Raising a lower bound for paired electrons, a few operators at a time: 6 electrons in 5 orbitals of diaminocarbene with its N1–C–N3 angle at 155°

Diaminocarbene (CH₄N₂, SMILES N[C]N, with its heavy atoms numbered from the left), with its N1–C–N3 angle set to 155°. Bond lengths in Å: N1–C, C–N3 1.33. We keep 6 electrons in 5 localized RHF/6-31G orbitals, and freeze the other 18. Filled in the mean field: 1 = σ(C–N3), 2 = π(C–N3), 3 = sp(C). Empty: 4 = π*(N1–C–N3), 5 = σ*(C–N3).

We keep only the states in which every orbital is empty or holds a pair (seniority zero), so that each orbital is a pseudospin. Let b_p remove the pair from orbital p, and n_p = b_p†b_p. Operators on different orbitals commute, b_p b_p = 0 and b_p b_p† = 1 − n_p. Then H = Σ ε_p n_p + Σ_(p<q) [V_pq n_p n_q + K_pq (b_p†b_q + b_q†b_p)], where ε is the energy of a pair, V the repulsion of two pairs and K the exchange integral. It is defined by these rounded values, in millihartree, and any others are zero.
ε1 = −6622, ε2 = −4961, ε3 = −4316, ε4 = −4078, ε5 = −4197
V12 = 2126, V13 = 1783, V14 = 1932, V15 = 2549, V23 = 1332, V24 = 1430, V25 = 2119, V34 = 1888, V35 = 1876, V45 = 1998
K12 = 62, K13 = 31, K14 = 28, K15 = 168, K23 = 6, K24 = 74, K25 = 28, K34 = 35, K35 = 30, K45 = 42

E₀ is the lowest energy of this H for 3 pairs. Leaving out states can only raise the energy, so a lower bound for this H is not one for the whole active space. ⟨H⟩ is linear in the moments, the expectation values of normal-ordered products. As H is real, we can take the state to be real, so that a product and its adjoint have the same moment. Minimizing ⟨H⟩ over all values of the moments that meet a chosen set of necessary conditions is a semidefinite program, and gives a lower bound (the moment or sum-of-squares hierarchy, or bootstrap).

The conditions that we impose are:
- Products of occupations have the moments of some probability distribution over determinants with 3 pairs. Any other moment has the box bounds ±0.5.
- The square O†O has ⟨O†O⟩ ≥ 0 for every real combination O of the operators in a chosen basis, so that their moment matrix ⟨A†B⟩ is positive semidefinite. The basis can hold products of b, b† and n on up to two orbitals. The matrix has a block for each change in the number of pairs: b (with nb), b† (with nb†), b†b (with 1, n and nn), bb and b†b†. A moment enters the program when it first appears in H or in a condition, so a larger basis can bring new unknowns. So we test a candidate on the known part of its matrix, leaving out the operators whose products with it are new moments.

This H is small enough to diagonalize, so we do that first. To make a trial state, we take the main kets of the exact lowest state, and optimize and round their amplitudes. This trial state, which we don't normalize, gives an upper bound. Its kets list the orbitals that hold a pair.
ψ = 500|1 2 3⟩ − 34|1 2 4⟩ − 33|2 3 5⟩ − 29|1 3 4⟩ − 7|1 2 5⟩ − 6|1 3 5⟩ − 5|2 3 4⟩ + 2|2 4 5⟩ + 2|3 4 5⟩
Its energy is U ≈ −10676.825, and its correlation energy, counted from its first ket, is 18.8. The orbitals hold 1.99, 1.99, 1.99, 0.02 and 0.01 electrons. By the gap we mean U minus the lower bound, and by a gain or loss a rise or fall of the lower bound. We also use E₀ to judge our progress and decide when to stop.

We start with these operators in the basis:
Block b†: b1†, b2†, b3†, b4†, b5†
The bound is then −10717.7.

At each step we look for single operators or small groups that would rule out the current minimizer, and shortlist them, mainly by cheap estimates that use ψ. We try each candidate by solving again, and keep the one that raises the bound most per operator. Those that we show or work through are picked afterwards: the winner, and a sample that favours large gains and violations. Choices are made before rounding, and ties or very near ties are broken arbitrarily. Gains, losses and computed bounds follow from the rounded gaps, so a very small gain or loss shows as zero. Moments, matrix entries, weights and other diagnostics are each rounded from unrounded values, so they can disagree in the last digits, or show as zero when small. Numbers are computed in floating point unless they are called proved. Proved bounds are rounded outwards, and the windows between them come from the printed numbers, as do percentages. By the minimizer we mean the optimal moments, taken near their analytic centre if they aren't unique.

The dual solution is a certificate: it writes ⟨H⟩ as the bound plus nonnegative terms, such as weighted squares. A term's slack is its value in ψ, so the slacks add up to the gap and show where the bound, or ψ, falls short. In a tight certificate, an operator's square can therefore have a large weight only if the operator nearly annihilates ψ. A certificate's split into squares isn't unique, so squares that we quote in different places can come from different splits.

Step 1. The gap is 40.9. We try 22 candidates, and show 7.
(a) The minimizer has ⟨b4†b5⟩ = −0.5 (0.00 in ψ; coefficient 84 in ⟨H⟩, counting every term with this moment), ⟨n4⟩ = 0.01 and ⟨n4n5⟩ = 0. For O = n4b5† + 0.4 b4†,
⟨O†O⟩ = [⟨n4⟩ − ⟨n4n5⟩] + 0.16[1 − ⟨n4⟩] + 0.8⟨b4†b5⟩ = 0.01 + 0.16 − 0.40 = −0.23, against 0.17 in ψ.
Adding n4b5† would bring in the new moments ⟨n4b1†b5⟩, ⟨n4b2†b5⟩ and ⟨n4b3†b5⟩, and constrain ⟨b4†b5⟩, whose box-bound term has slack 36.5. It gains 25.5.
(b) The minimizer has ⟨n5⟩ = 0. For O = n5b4† + 0.4 b5†,
⟨O†O⟩ = [⟨n5⟩ − ⟨n4n5⟩] + 0.16[1 − ⟨n5⟩] + 0.8⟨b4†b5⟩ = 0.00 + 0.16 − 0.40 = −0.24, against 0.17 in ψ.
Adding n5b4† would bring in the new moments ⟨n5b1†b4⟩, ⟨n5b2†b4⟩ and ⟨n5b3†b4⟩, and constrain ⟨b4†b5⟩, whose box-bound term has slack 36.5. It gains 33.7.
(c) For O = n4 + b4†b5,
⟨O†O⟩ = ⟨n4⟩ + [⟨n5⟩ − ⟨n4n5⟩] + 2⟨b4†b5⟩ = 0.01 + 0.00 − 1.00 = −0.99, against 0.02 in ψ.
Adding n4 and b4†b5 would constrain ⟨b4†b5⟩, whose box-bound term has slack 36.5. They gain 36.3.
Gains from other candidates: the constant, b5†b4 and n5 → 36.3; b5†b4 and n5 → 36.3; b4 and b5 → 36.3; n4b5† and n5b4† → 36.3.
We keep n5b4†. The new certificate has n5b4† in the square of n5b4† + 0.06 b5†, with weight 569, and its cross terms with n5b4† supply 73 of the coefficient 84 of ⟨b4†b5⟩ in ⟨H⟩.

If a square averages to −v at the minimizer, forcing it up to zero should raise the bound by about kv²/2, where k is its stiffness. A new operator often gains more than that, since it allows other squares too. One extra solve gives the stiffness of every square: 1/k = gᵀ(∇²Φ)⁻¹g, where g is the gradient of that average with respect to the independent moments, and Φ = −μ Σ log det is the interior-point solver's barrier, summed over the blocks and scalar inequalities, at the central path's point with μ = gap/200. These estimates can be a poor guide, so we leave them out at steps where box bounds account for much of the gap, and out of a step's table, or its set of worked examples, if that has an estimate far above the gap.

Step 2. The gap is 7.15. We try 22 candidates, and show 9.
(a) The minimizer has ⟨n1n5⟩ = 0.0040 (0.000 in ψ), ⟨b1†b5⟩ = −0.083 (−0.066 in ψ; coefficient 336 in ⟨H⟩) and ⟨n5⟩ = 0.0040. For O = b1†b5 + 0.1,
⟨O†O⟩ = [⟨n5⟩ − ⟨n1n5⟩] + 0.01 + 0.2⟨b1†b5⟩ = 0.0000 + 0.0100 − 0.0166 = −0.0066, against 0.0012 in ψ.
Adding the constant and b1†b5 would give the enlarged matrix the lowest eigenvalue −0.0068, whose eigenvector's square has stiffness 41000, which suggests a gain of 0.95. They gain 0.43.
(b) The minimizer has ⟨b4†b5⟩ = −0.063 (0.00 in ψ; coefficient 84 in ⟨H⟩), ⟨n4⟩ = 0.01 and ⟨n4n5⟩ = 0. For O = n5b4† + 0.9 n4b5†,
⟨O†O⟩ = [⟨n5⟩ − ⟨n4n5⟩] + 0.81[⟨n4⟩ − ⟨n4n5⟩] + 1.8⟨b4†b5⟩ = 0.004 + 0.008 − 0.113 = −0.101, against 0.015 in ψ.
Adding n4b5† would bring in the new moments ⟨n4b1†b5⟩, ⟨n4b2†b5⟩ and ⟨n4b3†b5⟩, and give eigenvalue −0.058 and stiffness 1200, so we expect 2.0. It gains 2.54.
Gains from other candidates: n4 and b4†b5 → 2.54; b4 and b5 → 2.54; b4, n5b1 and n5b4 → 1.81; n5b1† → 0.43; n4b2† → 0.27; n5b2† → 0.25; b1b5 and b4b5 → 1.81.
We keep n4b5†. The new certificate has n4b5† in the square of n5b4† + 0.07 n4b5†, with weight 498, and its cross terms with n4b5† supply 73 of the coefficient 84 of ⟨b4†b5⟩ in ⟨H⟩.

Step 3. The gap is 4.61. We try 22 candidates, and show 11.
Terms with most slack, taking at most one from each block: the square of n5b4† + 0.32 b1† + 0.15 b3† + 0.08 b2† + … with weight 474 has 2.5.
(a) The minimizer has ⟨n5⟩ = 0.0001 (0.005 in ψ), ⟨b1†b5⟩ = −0.084 (−0.066 in ψ; coefficient 336 in ⟨H⟩) and ⟨n1n5⟩ = 0.0001. For O = n5b1† + 0.1 b5†,
⟨O†O⟩ = [⟨n5⟩ − ⟨n1n5⟩] + 0.01[1 − ⟨n5⟩] + 0.2⟨b1†b5⟩ = 0.0000 + 0.0100 − 0.0168 = −0.0068, against 0.0012 in ψ.
Adding n5b1† would bring in the new moments ⟨n5b1†b2⟩ and ⟨n5b1†b3⟩, and give eigenvalue −0.011 and stiffness 52000, so we expect 3.1. It gains 2.62.
(b) The minimizer has ⟨n5⟩ = 0.000 (0.005 in ψ). For A = n5b2† and B = b5†,
⟨A†A⟩ = ⟨n5⟩ − ⟨n2n5⟩ = 0.00010
⟨A†B⟩ = ⟨b2†b5⟩ = −0.0179, ⟨B†B⟩ = 1 − ⟨n5⟩ = 1.00
So O = A + 0.02B has ⟨O†O⟩ = −0.00022, against 0.000081 in ψ.
Adding n5b2† would bring in the new moments ⟨n5b1†b2⟩ and ⟨n5b2†b3⟩, and give eigenvalue −0.00036 and stiffness 310000, so we expect 0.02. It gains 0.02.
Gains from other candidates: the constant and b1†b5 → 2.61; b4†b1 and b4†b5 → 2.29; b5†b3 and n5 → 0.53; b1, b3 and b5 → 3.18; b1 and b5 → 2.33; b3 and b5 → 0.53; n4b1† → 2.59; n5b3† → 0.78; b1†b4† and b4†b5† → 2.59.
We keep n5b1†. To see why n5b1† and b5† go together, note that n5b1†|2 3 5⟩ = b5†|1 2 3⟩. These kets have amplitudes −33 and 500 in ψ, so they cancel in n5b1† + 0.066 b5†. Its square averages to 0.000001 in ψ, against 0.0043 for n5b1† alone. The new certificate has n5b1† in the square of n5b1† − 0.44 b1† + 0.04 b5† + …, with weight 4391, and its cross terms with n5b1† supply all of the coefficient 336 of ⟨b1†b5⟩ in ⟨H⟩.

Step 4. The gap is 1.988. We try 22 candidates, and show 12.
(a) The minimizer has ⟨b4†b5⟩ = −0.007 (0.002 in ψ; coefficient 84 in ⟨H⟩) and ⟨b3†b5⟩ = −0.06 (−0.01 in ψ; coefficient 60 in ⟨H⟩). For A = n5, B = b5†b4 and C = b5†b3,
⟨A†A⟩ = ⟨n5⟩ = 0.004
⟨A†B⟩ = ⟨b4†b5⟩ = −0.007, ⟨B†B⟩ = ⟨n4⟩ − ⟨n4n5⟩ = 0.013
⟨A†C⟩ = ⟨b3†b5⟩ = −0.058, ⟨B†C⟩ = ⟨b3†b4⟩ − ⟨n5b3†b4⟩ = −0.07, ⟨C†C⟩ = ⟨n3⟩ − ⟨n3n5⟩ = 0.99
So O = A + 0.8B + 0.1C has ⟨O†O⟩ = −0.012, against 0.010 in ψ.
Adding b5†b3, b5†b4 and n5 would give eigenvalue −0.0079 and stiffness 32000, so we expect 1.0. They gain 0.538.
(b) The minimizer has ⟨b3†b5⟩ = −0.058 (−0.01 in ψ; coefficient 60 in ⟨H⟩), ⟨n4⟩ = 0.0126 (0.008 in ψ), ⟨n3⟩ = 0.9913, ⟨n5⟩ = 0.00, ⟨n3n4⟩ = 0.0039 and ⟨n4b3†b5⟩ = 0.000. For O = b3† − 0.8 n4b3† + 0.06 b5†,
⟨O†O⟩ = [1 − ⟨n3⟩] + 0.64[⟨n4⟩ − ⟨n3n4⟩] + 0.0036[1 − ⟨n5⟩] − 1.6[⟨n4⟩ − ⟨n3n4⟩] + 0.12⟨b3†b5⟩ − 0.096⟨n4b3†b5⟩ = 0.0087 + 0.0056 + 0.0036 − 0.0139 − 0.0070 + 0.0000 = −0.0030, against 0.0023 in ψ.
Adding n4b3† would bring in the new moments ⟨n4b1†b3⟩, ⟨n4n5b1†b3⟩ and ⟨n4b2†b3⟩, and give eigenvalue −0.0021 and stiffness 190000, so we expect 0.42. It gains 1.160.
(c) The minimizer has ⟨n5b1†b3⟩ = 0.0039 (0.0009 in ψ; coefficient 0 in ⟨H⟩), ⟨n5⟩ = 0.0045, ⟨n1n5⟩ = 0 and ⟨n3n5⟩ = 0.0045. For O = b3†b5 − 0.6 b1†b5,
⟨O†O⟩ = [⟨n5⟩ − ⟨n3n5⟩] + 0.36[⟨n5⟩ − ⟨n1n5⟩] − 1.2⟨n5b1†b3⟩ = 0.0000 + 0.0016 − 0.0047 = −0.0031, against 0.00067 in ψ.
Adding b1†b5 and b3†b5 would give eigenvalue −0.0023 and stiffness 200000, so we expect 0.53. They gain 0.185.
Gains from other candidates: the constant and b3†b5 → 0.184; b1†b3 and n1n5 → 0.792; b4†b3, n4 and b4†b5 → 0.541; b5†b1, b5†b4 and n5 → 0.451; b1, b4 and b5 → 0.439; b3, n1b3 and n5b1 → 0.792; n4b2† → 0.119; n5b3† → 0.186; b1b5 and b3b5 → 0.727.
We keep n4b3†. The new certificate has n4b3† in the square of n4b3† − 0.78 b3† + 0.03 n4b5† + 0.016 b4† + …, with weight 2096, and its cross terms with n4b3† supply 68 of the coefficient 70 of ⟨b3†b4⟩ in ⟨H⟩.

Step 5. The gap is 0.828. We try 22 candidates, and show 9.
Terms with most slack: the square of n5b4† + 0.74 n4b5† + 0.59 b2† + 0.52 n5b1† + … with weight 49 has 0.64.
(a) The minimizer has ⟨b4†b5⟩ = −0.007 (0.002 in ψ; coefficient 84 in ⟨H⟩). For A = b4†b5, B = n4 and C = b4†b1,
⟨A†A⟩ = ⟨n5⟩ − ⟨n4n5⟩ = 0.0048
⟨A†B⟩ = ⟨b4†b5⟩ = −0.0067, ⟨B†B⟩ = ⟨n4⟩ = 0.009
⟨A†C⟩ = ⟨b1†b5⟩ − ⟨n4b1†b5⟩ = −0.066, ⟨B†C⟩ = ⟨b1†b4⟩ = −0.011, ⟨C†C⟩ = ⟨n1⟩ − ⟨n1n4⟩ = 0.99
So O = A + 0.6B + 0.1C has ⟨O†O⟩ = −0.0046, against 0.0059 in ψ.
Adding b4†b1, n4 and b4†b5 would give eigenvalue −0.0039 and stiffness 310000, so we expect 2.4, except that a gain can't exceed the gap. They gain 0.401.
(b) The minimizer has ⟨n4⟩ = 0.0094 (0.0080 in ψ) and ⟨b2†b3⟩ = 0.0046 (0.0041 in ψ; coefficient 12 in ⟨H⟩). For A = b2†b4† and B = b3†b4†,
⟨A†A⟩ = 1 − ⟨n2⟩ − ⟨n4⟩ + ⟨n2n4⟩ = 0
⟨A†B⟩ = ⟨b2†b3⟩ − ⟨n4b2†b3⟩ = 0.00033, ⟨B†B⟩ = 1 − ⟨n3⟩ − ⟨n4⟩ + ⟨n3n4⟩ = 0.00029
So O = A − 0.7B has ⟨O†O⟩ = −0.00032, against 0.000005 in ψ.
Adding b2†b4† and b3†b4† would give eigenvalue −0.00021 and stiffness 7900000, so we expect 0.17. They gain 0.125.
Gains from other candidates: b1†b2, n5 and n2n5 → 0.050; b5†b1, b5†b4 and n5 → 0.333; b5†b2, n5 and n2n5 → 0.048; b1, b4 and b5 → 0.296; n5b1, n5b2 and n5b4 → 0.056; n4b2† → 0.125; n5b2† → 0.050.
We keep b4†b1, n4 and b4†b5. Note that b4†b5|2 3 5⟩ = b4†b1|1 2 3⟩. These kets have amplitudes −33 and 500 in ψ, so they cancel in b4†b5 + 0.066 b4†b1. Its square averages to 0.00034 in ψ, against 0.0046 for b4†b5 alone. The new certificate has b4†b1 in the square of b4†b5 + 0.21 n4 + 0.07 b4†b1, with weight 177.

Step 6. The gap is 0.427. We try 22 candidates, and show 10.
(a) The minimizer has ⟨b2†b5⟩ = −0.019 (−0.012 in ψ; coefficient 56 in ⟨H⟩), ⟨n2⟩ = 1.00, ⟨n5⟩ = 0.00464 and ⟨n2n5⟩ = 0.00464. For O = b5 − n2b5 + 0.02 b2,
⟨O†O⟩ = ⟨n5⟩ + ⟨n2n5⟩ + 0.0004⟨n2⟩ − 2⟨n2n5⟩ + 0.04⟨b2†b5⟩ = 0.00464 + 0.00464 + 0.00040 − 0.00928 − 0.00076 = −0.00036, against 0.000081 in ψ.
Adding b2, b5 and n2b5 would give eigenvalue −0.00018 and stiffness 5800000, so we expect 0.094. They gain 0.082.
(b) The minimizer has ⟨b4†b5⟩ = −0.0012 (0.0023 in ψ; coefficient 84 in ⟨H⟩). For A = b4†b5, B = n4, C = b4†b1 and D = b4†b3,
⟨A†A⟩ = ⟨n5⟩ − ⟨n4n5⟩ = 0.0046
⟨A†B⟩ = ⟨b4†b5⟩ = −0.0012, ⟨B†B⟩ = ⟨n4⟩ = 0.0089
⟨A†C⟩ = ⟨b1†b5⟩ − ⟨n4b1†b5⟩ = −0.065, ⟨B†C⟩ = ⟨b1†b4⟩ = −0.010, ⟨C†C⟩ = ⟨n1⟩ − ⟨n1n4⟩ = 0.99
⟨A†D⟩ = ⟨b3†b5⟩ − ⟨n4b3†b5⟩ = −0.018, ⟨B†D⟩ = ⟨b3†b4⟩ = −0.070, ⟨C†D⟩ = ⟨b1†b3⟩ − ⟨n4b1†b3⟩ = 0.00, ⟨D†D⟩ = ⟨n3⟩ − ⟨n3n4⟩ = 0.99
So O = A + 0.6B + 0.07C + 0.06D has ⟨O†O⟩ = −0.0024, against 0.0022 in ψ.
Adding b4†b3 would give eigenvalue −0.0017 and stiffness 140000, so we expect 0.20. It gains 0.176.
Gains from other candidates: n2 and b2†b5 → 0.082; n4b1† → 0.006; n4b2† → 0.098; n5b2† → 0.086; n5b3† → 0.005; b1b5, b3b5 and b4b5 → 0.010; b2†b4† and b3†b4† → 0.098; b2†b4† and b4†b5† → 0.098.
We keep b4†b3. The new certificate has b4†b3 in the square of b4†b5 + 0.12 n4 + 0.07 b4†b1 + 0.023 b4†b3, with weight 309, and its cross terms with b4†b3 supply 14 of the coefficient 60 of ⟨b3†b5⟩ in ⟨H⟩.

Step 7. The gap is 0.251. We try 22 candidates, and show 12.
Slack in each block or other part of the certificate, leaving out any that rounds to zero: determinants 0.037, b†b 0.111, b† 0.103.
Terms with most slack: the square of b4†b5 + 0.12 n4 + 0.07 b4†b1 + … with weight 309 has 0.11; the square of b2† + 0.14 b3† + 0.11 n5b1† + 0.07 b4† + … with weight 1137 has 0.08; 188⟨n1n3n5⟩ has 0.027.
(a) The minimizer has ⟨n5b1†b2⟩ = 0.0013 (0.0008 in ψ; coefficient 0 in ⟨H⟩). For A = b2†b5 and B = b1†b5,
⟨A†A⟩ = ⟨n5⟩ − ⟨n2n5⟩ = 0
⟨A†B⟩ = ⟨n5b1†b2⟩ = 0.00126, ⟨B†B⟩ = ⟨n5⟩ − ⟨n1n5⟩ = 0.0043
So O = A − 0.3B has ⟨O†O⟩ = −0.00037, against 0.000079 in ψ.
Adding b1†b5 and b2†b5 would bring in the new moments ⟨b1†b2†b4b5⟩, ⟨b1†b3†b4b5⟩ and ⟨b2†b3†b4b5⟩, and give eigenvalue −0.00035 and stiffness 2000000, so we expect 0.12. They gain 0.087, and separately they gain 0.000 and 0.004.
(b) The minimizer has ⟨n4⟩ = 0.0086 (0.0080 in ψ) and ⟨b2†b5⟩ = −0.019 (−0.012 in ψ; coefficient 56 in ⟨H⟩). For A = b2†, B = n4b2† and C = b5†,
⟨A†A⟩ = 1 − ⟨n2⟩ = 0.00377
⟨A†B⟩ = ⟨n4⟩ − ⟨n2n4⟩ = 0.00377, ⟨B†B⟩ = ⟨n4⟩ − ⟨n2n4⟩ = 0.00377
⟨A†C⟩ = ⟨b2†b5⟩ = −0.019, ⟨B†C⟩ = ⟨n4b2†b5⟩ = 0.000, ⟨C†C⟩ = 1 − ⟨n5⟩ = 1.00
So O = A − B + 0.02C has ⟨O†O⟩ = −0.00036, against 0.000066 in ψ.
Adding n4b2† would bring in the new moments ⟨n4b1†b2⟩ and ⟨n4n5b1†b2⟩, and give eigenvalue −0.00022 and stiffness 4300000, so we expect 0.10. It gains 0.090.
(c) The minimizer has ⟨n4b3†b5⟩ = −0.00058 (0.0000 in ψ; coefficient 0 in ⟨H⟩), ⟨n1n4⟩ = 0.009, ⟨n3n4⟩ = 0.004, ⟨n4n5⟩ = 0, ⟨n4b1†b3⟩ = 0.0007 and ⟨n4b1†b5⟩ = −0.00065. For O = b4b5 + 0.1 b1b4 + 0.1 b3b4,
⟨O†O⟩ = ⟨n4n5⟩ + 0.01⟨n1n4⟩ + 0.01⟨n3n4⟩ + 0.2⟨n4b1†b5⟩ + 0.2⟨n4b3†b5⟩ + 0.02⟨n4b1†b3⟩ = 0.000000 + 0.000090 + 0.000040 − 0.000130 − 0.000116 + 0.000014 = −0.000102, against 0.000051 in ψ.
Adding b1b4, b3b4 and b4b5 would give eigenvalue −0.00012 and stiffness 1500000, so we expect 0.011. They gain 0.029.
Gains from other candidates: b1†b5 and b3†b5 → 0.016; b2†b5 → 0.004; n4n5 → 0.010; b2, b5 and n2b5 → 0.083; n4b1† → 0.018; n5b2† → 0.087; n5b3† → 0.011; b1b5 and b2b5 → 0.010; b2†b4† and b3†b4† → 0.090.
We keep n4b2†.

Step 8. The gap is 0.161. We try 22 candidates, and show 6.
Slack by part: determinants 0.005, b†b 0.104, b† 0.052.
Terms with most slack: the square of b4†b5 + 0.28 n4 + 0.07 b4†b1 + 0.03 b4†b3 with weight 134 has 0.104; the square of n4b2† + 0.9 n4b3† + 0.62 n5b1† + 0.12 b4† + … with weight 367 has 0.033.
add | lowest eigenvector of the enlarged matrix | eigenvalue −v | eigenvector's square in ψ | k | kv²/2 | gain
b1†b4, b2†b4, b5†b4 | b1†b4 − 0.2 b2†b4 + 0.06 b5†b4 | −0.000039 | 0.0000020 | 9500000 | 0.007 | 0.005
b4†b2 | 0.7 n4 + 0.7 b4†b5 + 0.06 b4†b3 + 0.05 b4†b2 + … | −0.0018 | 0.00001 | 230000 | 0.37 | 0.120
n4b1, n4b5 | n4b5 + 0.07 n4b1 | −0.000041 | 0.0000006 | 8800000 | 0.007 | 0.005
n4b1† | 0.8 n4b1† + 0.4 b1† + 0.4 n5b1† + 0.06 n4b5† + … | −0.000081 | 0.0000055 | 2300000 | 0.008 | 0.005
n5b3† | 0.8 n5b3† + 0.4 b3† + 0.4 n4b3† + 0.07 n4b5† + … | −0.00011 | 0.00011 | 870000 | 0.005 | 0.006
b1b4, b4b5 | b4b5 + 0.07 b1b4 | −0.000041 | 0.0000006 | 8800000 | 0.007 | 0.005
We keep b4†b2. Note that n4|1 3 4⟩ = b4†b2|1 2 3⟩. These kets have amplitudes −29 and 500 in ψ, so they cancel in n4 + 0.058 b4†b2. Its square averages to 0.0047 in ψ, against 0.0080 for n4 alone. The new certificate has b4†b2 in the square of n4 + 0.86 b4†b5 + 0.08 b4†b3 + 0.07 b4†b2 + …, with weight 43.

With 10 operators added, the bound is −10676.866 and the gap is 0.041. We stop here, because little is left to gain in this way.

Gains from completing one block: b†b → 0.027; b → 0.027; b† → 0.027; bb → 0.016; b†b† → 0.000.
Putting every allowed operator into the basis would leave a gap of 0.014.

To see which of the first 7 choices still matter, we take each out of the final basis in turn:
operators | gain when added | loss if removed now
n5b4† | 33.7 | 0.000
n4b5† | 2.54 | 1.715
n5b1† | 2.62 | 0.029
n4b3† | 1.160 | 1.016
b4†b1, n4, b4†b5 | 0.401 | 0.662
b4†b3 | 0.176 | 0.173
n4b2† | 0.090 | 0.210

For a proof in whole numbers, we take the conditions that we chose, and leave out operators or split blocks wherever that loses little. We then search for whole numbers near their sum-of-squares certificate for 20⟨H⟩, by lattice reduction and simulated annealing. Each Gram matrix Z below is given by its lower triangle. It is positive semidefinite, since in Gaussian elimination every pivot is positive, and so Σ Z_AB ⟨A†B⟩ ≥ 0.

b4†b5: 3156
n4: 740 1638
b4†b1: 224 64 16
b4†b3: 101 130 8 11
b4†b2: 76 95 6 8 6
Pivots: 3156, 1464, 0.01, 0.05, 0.08

n4b2†: 54652
n4b3†: 258 38490
b1†: 6 8 36944
b2†: −31370 −114 1234 31438
b3†: −136 −30387 612 112 30430
n5b1†: 0 0 −632 0 0 11619
b5†: −383 −458 2428 484 499 708 220
b4†: 1385 559 496 0 11 0 34 125
n4b5†: 954 1131 77 −495 −572 147 0 66 69
Pivots: 54652, 38489, 36944, 13390, 6430, 11608, 0.02, 0.01, 0.74

Subtract the averages of all these from 20⟨H⟩. For example, these coefficients of 20⟨H⟩ split as follows:
⟨b1†b4⟩: 1120 = 128 (b†b) + 992 (b†)
⟨b1†b5⟩: 6720 = 448 (b†b) + 6272 (b†)
⟨b2†b4⟩: 2960 = 190 (b†b) + 2770 (b†)
⟨b2†b5⟩: 1120 = 152 (b†b) + 968 (b†)
⟨b3†b4⟩: 1400 = 260 (b†b) + 1140 (b†)
⟨b3†b5⟩: 1200 = 202 (b†b) + 998 (b†)
The part of the remainder that has only occupations is −99157 − 95512⟨n1⟩ − 67788⟨n2⟩ − 55901⟨n3⟩ − 52770⟨n4⟩ − 97231⟨n5⟩ + 42520⟨n1n2⟩ + 35660⟨n1n3⟩ + 38656⟨n1n4⟩ + 61335⟨n1n5⟩ + 26640⟨n2n3⟩ + 20518⟨n2n4⟩ + 42380⟨n2n5⟩ + 15487⟨n3n4⟩ + 37520⟨n3n5⟩ + 43185⟨n4n5⟩.
Its lowest values on determinants are −213538 on n1n2n3, −213537 on n1n3n4, −213537 on n2n3n5, −213533 on n1n2n4, −213453 on n1n2n5 and −213286 on n1n3n5.
Every other moment cancels.
So E₀ ≥ −213538/20. The computed bound was −10676.866, so this shorter proof gives up 0.034.

With the trial state, we have proved −10676.900 ≤ E₀ ≤ −10676.825, a window of 0.075, or 0.40% of ψ's correlation energy. Our earlier diagonalization gave E₀ ≈ −10676.839, so the lower bound is off by 0.061 and the upper by 0.014.